Spin conditions in density-matrix bounds: CNC⁻ with C1–N at 1.5 Å, (4e, 4o)

The model geometry, chosen for the triplet, is linear, with these bond lengths in Å: each C–N 1.26. From there C1–N is set to 1.5 Å, the pieces moving rigidly. H is the Coulomb Hamiltonian of 4 electrons in the 4 natural orbitals of a CASSCF/cc-pVDZ solution, averaged equally over ³A₂ and ¹A₂, with 8 inner orbitals (6 a₁, 1 b₁, 1 b₂) kept full. This finite model is defined by its integrals in double precision, and its lower bounds say nothing about the continuum.

Orbitals (C2v labels; main atomic weights):
1 (a₁): σ(C1–N); N 2p 40%, C1 2p 34%
2 (b₁), 3 (b₂): π on C1; C1 2p 86%, C2 2p 12%
4 (a₁): σ*(C1–N); C1 2p 53%, N 2p 18%

The determinant Φ with occupations |2110⟩ and unpaired spins up lies at −130.0229 hartree. E is H's lowest triplet eigenvalue, in millihartree (mEh) from there, and −E will be called the correlation energy. How much does each way of imposing the spin tighten the lower bound, and can the bounds order the triplet and the singlet of this H?

Energy bounds are rounded outwards (lower ones down, upper ones up). The gaps and percentages that follow come from the printed numbers, and are rounded up where marked ≤.

⟨H⟩ is linear in the one- and two-electron density matrices (the moments), so its minimum under conditions that every state obeys is a lower bound, here certified in interval arithmetic. The minimizing moments are called the optimum. With annihilators a, occupations n = a†a and their total N, ⟨B†B⟩ ≥ 0 for any linear combination B of monomials aa (D), a†a† (Q) or a†a (G). For aaa (T1) or a†aa (T2), the three-electron terms cancel in ⟨B†B + BB†⟩ ≥ 0. T2′ is ⟨B†B + CC†⟩ ≥ 0, where C is of type a†aa and B adds single annihilators to it.

Full CI (5 ³A₂ functions) gives a state Ψ with the leading weights |2110⟩ 0.991, |0112⟩ 0.0076, |1111⟩ 0.0014 and occupations 1.983, 1.000, 1.000, 0.017. Ψ proves E ≤ −16.305 and is numerically exact, so a lower bound's gap to that is its own slack. The lowest singlet (¹A₁, led by |2200⟩ 0.496, |2020⟩ 0.496) is at most 27.943 and the lowest quintet (⁵A₂, led by |1111⟩ 1.00) is at most 750.5.

With only ⟨X(N − 4)⟩ = 0, for X = 1 or a†a, every spin is admitted. ⟨X(S_z − 1)⟩ = 0 admits every S ≥ 1. ⟨S²⟩ = 2 on spin-averaged moments admits mixtures, such as 2/3 singlet and 1/3 quintet (2/3×0 + 1/3×6 = 2). Those trial states give 2/3×27.943 + 1/3×750.5 ≈ 268.8, which is above E, so this mixture does no harm. One can also fix ⟨S²⟩ together with any S_z of the triplet. In the top component, S_z = 1, which is Ψ's and has 3 ↑ and 1 ↓ electrons, ⟨S₋S₊⟩ = 2 − 1×2 = 0, so ⟨XS₊⟩ = 0 as well.

Lower bounds on E, with gaps over the correlation energy:
imposed | moments | DQG | DQG+T1 | DQG+T1+T2′ | seconds | ⟨S²⟩ at DQG
no spin | 35 | −16.924 (3.8%) | −16.380 (0.46%) | −16.306 (≤ 0.0062%) | 0.03/0.03/0.05 | 2.03
S², averaged | 35 | −16.735 (2.6%) | −16.306 (≤ 0.0062%) | −16.306 (≤ 0.0062%) | 0.02/0.02/0.04 | 2.00
S_z = 1 alone | 70 | −16.306 (≤ 0.0062%) | −16.306 (≤ 0.0062%) | −16.306 (≤ 0.0062%) | 0.03/0.04/0.09 | 2.00
S², S_z = 0 | 70 | −16.396 (0.56%) | −16.306 (≤ 0.0062%) | −16.306 (≤ 0.0062%) | 0.04/0.04/0.09 | 2.00
S², S_z = 1, S₊ | 70 | −16.306 (≤ 0.0062%) | −16.306 (≤ 0.0062%) | −16.306 (≤ 0.0062%) | 0.03/0.04/0.09 | 2.00

The top component closes 99.8% of the averaged DQG gap.

With averaged moments, the DQG optimum violates T1, for example on orbitals 1 [σ(C1–N)], 2 [π on C1] and 4 [σ*(C1–N)]. For B = a₄↓a₂↑a₁↑ (braces are anticommutators), {B†, B} = n₁↑n₂↑n₄↓ + (1−n₁↑)(1−n₂↑)(1−n₄↓) = 1 − n₁↑ − n₂↑ − n₄↓ + n₁↑n₂↑ + n₁↑n₄↓ + n₂↑n₄↓ has the mean 0.0002 in the averaged Ψ, but −0.0020 in that optimum.

With averaged moments, the DQG optimum violates T2, for example on orbitals 2 [π on C1] and 4 [σ*(C1–N)]. For B = a†₄↓a₄↑a₂↓, {B†, B} = n₂↓n₄↑(1−n₄↓) + (1−n₂↓)(1−n₄↑)n₄↓ = n₄↓ + n₂↓n₄↑ − n₂↓n₄↓ − n₄↑n₄↓ has the mean 0.0009 in the averaged Ψ, but −0.0020 in that optimum.

The singlet is bounded with averaged moments and ⟨S²⟩ = 0. With the top component's bounds and the two trial energies, that encloses its height above the triplet.
conditions | singlet ≥ | at least | at most
DQG | 27.942 | 27.942 − (−16.305) = 44.247 | 27.943 − (−16.306) = 44.249
DQG+T1 | 27.942 | 27.942 − (−16.305) = 44.247 | 27.943 − (−16.306) = 44.249
DQG+T1+T2′ | 27.942 | 27.942 − (−16.305) = 44.247 | 27.943 − (−16.306) = 44.249
DQG proves that the triplet is the lower of the two in these orbitals, and the last rung pins the splitting to a width of 0.002, or 0.0045% of the trial energies' difference.